Combining N-representability conditions on a budget: 8 electrons in 6 orbitals of dimethyl peroxide with its O2–O3 bond stretched to 2.95 Å

Dimethyl peroxide (C₂H₆O₂, SMILES COOC, with its heavy atoms numbered from the left), with its O2–O3 bond stretched from 1.42 to 2.95 Å. Bond lengths in Å: C1–O2 1.40. We keep 8 electrons in 6 atom-centred combinations of RHF/6-31G orbitals, and freeze the other 26. They are 1 = sp(C1→O2), 2 = sp(O2→C1), 3 = s(O2), 4 = p(O2), 5 = p(O2→O3), 6 = p(O3→O2).

H = Σ h_pq E_pq + ½ Σ (pq|rs)(E_pq E_rs − δ_qr E_ps), where E_pq = a_p†a_q + b_p†b_q, and a and b annihilate up and down electrons. Our bounds are for this finite model, defined by these rounded integrals, with h_pq = h_qp, (pq|rs) = (qp|rs) = (rs|pq) and all others zero. Repulsion integrals under 2 were replaced by their mean field. All energies are in millihartree.
h11 = −3058, h22 = −5237, h33 = −5145, h44 = −4737, h55 = −4561, h66 = −1871, h12 = −461, h13 = −246, h14 = 1, h15 = 1, h16 = 4, h23 = −323, h24 = 1, h25 = 4, h26 = 6, h35 = −30, h36 = −6, h45 = −1, h46 = −1, h56 = 12
(11|11) = 744, (11|22) = 517, (11|33) = 361, (11|44) = 409, (11|55) = 397, (11|66) = 167, (22|22) = 1044, (22|33) = 722, (22|44) = 784, (22|55) = 747, (22|66) = 189, (33|33) = 874, (33|44) = 745, (33|55) = 715, (33|66) = 193, (44|44) = 787, (44|55) = 679, (44|66) = 188, (55|55) = 723, (55|66) = 204, (66|66) = 722
(12|12) = 15, (13|13) = 12, (14|14) = 6, (15|15) = 4, (16|16) = 2, (23|23) = 60, (24|24) = 74, (25|25) = 68, (34|34) = 127, (35|35) = 122, (45|45) = 37, (56|56) = 2
(11|12) = 31, (11|13) = −51, (11|15) = −5, (11|16) = −5, (11|23) = 44, (11|25) = −4, (11|35) = −6, (11|56) = −5, (22|12) = 11, (22|13) = 6, (22|15) = 2, (22|16) = −3, (22|23) = 80, (22|25) = −2, (22|35) = −2, (22|56) = −11, (33|12) = −19, (33|13) = 44, (33|15) = 4, (33|16) = −2, (33|23) = −51, (33|25) = −10, (33|35) = −6, (33|56) = −9, (44|12) = −3, (44|13) = 21, (44|15) = 3, (44|16) = −2, (44|23) = 33, (44|25) = −3, (44|56) = −9, (55|12) = −4, (55|13) = 20, (55|15) = 4, (55|23) = 30, (55|35) = 7, (55|56) = −9, (66|13) = 3, (66|15) = 6, (66|23) = −2, (66|25) = 6, (66|26) = 2, (66|35) = 20, (66|36) = −4, (66|56) = −8
(12|13) = −4, (12|23) = 10, (13|23) = −14, (13|35) = 2, (14|24) = 6, (14|34) = 12, (15|25) = 3, (15|35) = 10, (16|25) = 3, (16|35) = 3, (23|35) = −5, (24|34) = 53, (25|35) = 49, (34|45) = 3, (35|36) = −3, (35|56) = 2

What is the best lower bound on the energy E of the lowest singlet that we can find, if the conditions that we add to P, Q and G may cost 2500 in all? The variational 2-RDM (two-electron reduced density matrix) lower bound, or bootstrap, is a semidefinite program. Its unknowns are the one- and two-body moments (expectation values), and it minimizes ⟨H⟩ under conditions that the true state meets. The moments that it finds, the minimizer, need not be those of any state. They can be taken real, and averaged over spin rotations. We start with the sum rules ⟨N⟩ = 8, ⟨E_pq N⟩ = 8⟨E_pq⟩ and ⟨S²⟩ = 0, and with ⟨O†O⟩ ≥ 0 for every O that removes two electrons (the P condition), adds two (Q) or moves one (G).

For orbital 1, say, α1 = a1†a1, β1 = b1†b1, α1′ = 1 − α1, n1 = E11, m1 = 2 − n1, q1 = n1 − 1, S1 is its spin, and z1 and s1 project on zero and single occupation. A configuration lists the number of electrons in each orbital. The upper bound comes from a trial state, here the lowest singlet eigenvector, at −20975.096. Its main configurations, with their weights rounded down, are 112211 53.5%, 022211 32.6%, 202211 9.4%, 112220 0.99%, 112202 0.79%, 022202 0.77%. Numbers are computed in floating point unless they are called proved. Proved bounds are rounded outwards. Unproved energies and gains can be off by 1 in their last digit, as we round them so that they add up. Working uses the printed numbers, an expectation value given without working uses the unrounded moments, and a 0 may be a small number rounded.

P, Q and G give −20977.990, which leaves a gap of 2.894. We show a few of the moments, rounded, in units of 10⁻⁴. We mostly pick ones that differ a lot from the trial state's, or that a test below depends on.
moment | meaning | trial state | minimizer
s5 | p(O2→O3) singly occupied | 9591 | 9531
z4 | p(O2) empty | 2 | 12
S1·S6 | spin correlation of sp(C1→O2) and p(O3→O2) | 244 | 384
S2·S5 | spin correlation of sp(O2→C1) and p(O2→O3) | 258 | 393
S4·S6 | spin correlation of p(O2) and p(O3→O2) | −3 | −35
E65 | an electron from p(O2→O3) to p(O3→O2) | 3552 | 3631
E24² | a pair from p(O2) to sp(O2→C1) | −91 | −212
Against the trial state, the minimizer changes the terms of H that move no electrons by −2.76. Among the others, it saves most on moving a pair from p(O2) to sp(O2→C1) (−0.89), then an electron from p(O2→O3) to p(O3→O2) (−0.79), then an electron from s(O2) to sp(C1→O2) (−0.31).

Erdahl's T1 condition is ⟨O†O + OO†⟩ ≥ 0 for any sum O of products of three annihilators. The three-body terms cancel. T2 is like T1, but for products of a creator followed by two annihilators. The negative eigenvalues of the whole T1 matrix, over spin orbitals, add up to −324 in those units, with most weight on products of the orbitals 126 (17%), 125 (16%), 266 (9%) and 112 (7%). Those of T2 add up to −2230, led by 1†12 (4%), 5†56 (4%), 2†12 (4%) and 5†26 (4%).

To find the numbered tests, we scan thousands of simple inequalities at the minimizer, and pick a few that it breaks, favouring short ones with a large estimated gain.

(1) An odd number of electrons in p(O3→O2) leaves a net spin. With Y = q6 and T = 2 S4 + S6, Y + 2Tz is odd, so its square is at least 1, and averaging over rotations gives 3Y² + 4T² ≥ 3.
⟨Y²⟩ = ⟨1 − s6⟩ = 10000 − 9645 = 355
⟨T²⟩ = ⟨3 s4 + ¾ s6 + 4 S4·S6⟩ = 3(35) + ¾(9645) + 4(−35) ≈ 7199
⟨3Y² + 4T² − 3⟩ = 3(355) + 4(7199) − 30000 = −139, which is impossible. The trial state gives 0.2.

(2) This tests the spins and occupations of sp(O2→C1), p(O2→O3) and p(O3→O2) with the T2 operators u = b5†a5a6 and v = b2†a2a6, writing (u,v) for ⟨u†v + vu†⟩.
(u,u) = ⟨α5β5′α6 + α5′β5α6′⟩ = ⟨½ s5 + ⅔ S5·S6⟩ = ½(9531) + ⅔(−7138) ≈ 6.8
(v,v) = ⟨α2β2′α6 + α2′β2α6′⟩ = ⟨½ s2 + ⅔ S2·S6⟩ = ½(5626) + ⅔(−419) ≈ 2534
(u,v) = ⟨−a2†b5†b2a5⟩ = ⟨⅔ S2·S5⟩ = ⅔(393) = 262
For O = 10u − v, (O,O) = 100(6.8) + 2534 − 20(262) = −2026, which is impossible. The trial state gives 444.

(3) W = S4·S6 − S2·S4 vanishes unless p(O2) has an unpaired electron. If only orbital 6 has one too, W ≥ −¾, and if only 2 has, W ≥ −¼. If both have, W is 0 in the quartet and ±½√3 in the doublets. So, rounding down, W ≥ −⅞ s4.
⟨⅞ s4 + S4·S6 − S2·S4⟩ = ⅞(35) + (−35) − 6 ≈ −10.4, which is impossible. The trial state gives 0.4.

T2′ extends T2 by letting each of its two squares add its own single annihilators, on any of the same orbitals, to O. Braces limit O to some orbitals. Three sets in braces give the orbitals for each of O's three factors. We can ask that a few orbitals have a positive reduced density matrix, with only the electron numbers and spins that the other orbitals can complete. Its higher moments are new unknowns, shared with any other condition on those orbitals.
A condition's cost is its number of Lagrange multipliers: one for an equation or inequality, and r(r + 1)/2 for each spin block with r rows, which makes 2034 for P, Q and G. Its least eigenvalue is that of its matrix at the current minimizer, in the moments' units, with a row for each distinct product of operators. Its gain is the rise in the bound when we add it and solve again. A density matrix has a row for each allowed state. Higher moments are chosen to make the least eigenvalue as large as possible, even where kept conditions share them.
These are the candidates, each tried on its own. Some come from the tests. The others are of types drawn at random, with any orbitals picked from many choices for a large estimated gain, at this minimizer or at the one with another candidate added.
condition | cost | least eigenvalue | gain
(a) density matrix of {4,6} | 15 | −1.5 | 0.116
(b) density matrix of {2,5,6} | 91 | −2.4 | 0.829
(c) T2 on {1,2,6}†{1,2}{5,6} | 378 | −55 | 1.273
(d) T2 on {1,2,5,6}†{5,6}{1,5,6} | 606 | −28 | 0.692
(e) T2 on {1,2,5}†{1,2}{1,5,6} | 681 | −62 | 1.356
(f) T2′ on {1,2}†{1,2,6}{1,5,6} | 744 | −65 | 1.289
(g) T1 on {1,2,3,4,5} | 875 | −24 | 0.972
(h) T2′ on {1,2,5}†{1,2}{1,5,6} | 981 | −64 | 1.483

Do the gains add? We try some pairs.
conditions | cost | sum of their gains | gain together
(a) and (d) | 621 | 0.808 | 1.041
(a) and (f) | 759 | 1.405 | 1.418
(a) and (h) | 996 | 1.599 | 1.494
(b) and (h) | 1072 | 2.312 | 1.664
(c) and (d) | 984 | 1.965 | 1.471
(c) and (h) | 1359 | 2.756 | 1.487
(d) and (e) | 1287 | 2.048 | 1.514
(d) and (f) | 1350 | 1.981 | 1.377
(d) and (h) | 1587 | 2.175 | 1.628
(e) and (h) | 1662 | 2.839 | 1.483
(f) and (h) | 1725 | 2.772 | 1.574
(g) and (h) | 1856 | 2.455 | 1.911
Of these pairs, (e) and (h) overlap most, by 1.356. (a) and (d) help each other most, by 0.233.

These are all the combinations that fit the budget and leave no room for another candidate.
conditions | cost | sum of their gains | gain together
(a), (b), (c), (d) and (e) | 1771 | 4.266 | 1.632
(a), (b), (c), (d) and (f) | 1834 | 4.199 | 1.616
(a), (b), (c), (d) and (g) | 1965 | 3.882 | 2.093
(a), (b), (c), (d) and (h) | 2071 | 4.393 | 1.732
(a), (b), (c), (e) and (f) | 1909 | 4.863 | 1.624
(a), (b), (c), (e) and (g) | 2040 | 4.546 | 2.030
(a), (b), (c), (e) and (h) | 2146 | 5.057 | 1.670
(a), (b), (c), (f) and (g) | 2103 | 4.479 | 2.076
(a), (b), (c), (f) and (h) | 2209 | 4.990 | 1.728
(a), (b), (c), (g) and (h) | 2340 | 4.673 | 2.042
(a), (b), (d), (e) and (f) | 2137 | 4.282 | 1.632
(a), (b), (d), (e) and (g) | 2268 | 3.965 | 2.113
(a), (b), (d), (e) and (h) | 2374 | 4.476 | 1.732
(a), (b), (d), (f) and (g) | 2331 | 3.898 | 1.974
(a), (b), (d), (f) and (h) | 2437 | 4.409 | 1.732
(a), (b), (e), (f) and (g) | 2406 | 4.562 | 2.095
(a), (c), (d), (e) and (f) | 2424 | 4.726 | 1.559
(a), (d), (g) and (h) | 2477 | 3.263 | 2.052
(a), (e), (f) and (h) | 2421 | 4.244 | 1.598
(b), (c), (d), (e) and (f) | 2500 | 5.439 | 1.619
(b), (e), (f) and (h) | 2497 | 4.957 | 1.716
We keep (a), (b), (d), (e) and (g). Adding up the separate gains would have chosen (b), (c), (d), (e) and (f), and lost 0.494.

The gap is now 0.781. What is still wrong with the minimizer?
moment | meaning | trial state | minimizer
m4 | holes in p(O2) | 9 | 33
z4 | p(O2) empty | 2 | 4
S4·S6 | spin correlation of p(O2) and p(O3→O2) | −3 | −18
E23 | an electron from s(O2) to sp(O2→C1) | 116 | 141
E65 | an electron from p(O2→O3) to p(O3→O2) | 3552 | 3594
Against the trial state, the minimizer changes the terms of H that move no electrons by +0.71. Among the others, it saves most on moving an electron from s(O2) to sp(O2→C1) (−1.66).

The negative eigenvalues of T1 add up to −67, led by 566 (15%), 125 (10%), 126 (9%) and 266 (9%). Those of T2 add up to −498, led by 5†56 (4%), 5†12 (4%), 6†56 (4%) and 5†26 (3%).

(4) This tests the amplitude for moving an electron from p(O2→O3) to p(O3→O2) with the T2 operators u = b4†a4a6 and v = b4†a4a5.
(u,u) = ⟨α4β4′α6 + α4′β4α6′⟩ = ⟨½ m4 − z4 + ⅔ S4·S6⟩ = 0
(v,v) = ⟨α4β4′α5 + α4′β4α5′⟩ = ⟨½ m4 − z4 + ⅔ S4·S5⟩ = 12
(u,v) = ⟨−a6†a5α4′ + a6†a5β4′⟩ = ⟨⅙ E65m4 − ⅓ E64E45⟩ = 2
For O = 7u − v, (O,O) = 49(0) + 12 − 14(2) = −16, which is impossible. The trial state gives 2.1.

Leaving out each addition in turn would lose 0.001, 0.066, 0.088, 0.407 and 0.484. For comparison, P, Q and G would leave 0.945 with all of T1 at a cost of 2695, or 0.018 with all of T2′ at a cost of 30201.

For the conditions that we kept, the Lagrange multipliers write H as a constant plus terms with nonnegative expectation values (a sum-of-squares certificate, too long to print). Rounding them and the trial state, checking in exact arithmetic and rounding the result outwards proves −20975.878 ≤ E ≤ −20975.096.
Evaluating the certificate in the trial state shows where the remaining gap is, rounded so as to add up: 0.014 in P, 0.241 in Q, 0.285 in G, 0.055 in the density matrix of {2,5,6}, 0.027 in T2 on {1,2,5,6}†{5,6}{1,5,6}, 0.109 in T2 on {1,2,5}†{1,2}{1,5,6} and 0.050 in T1 on {1,2,3,4,5}. The other condition has under 0.001.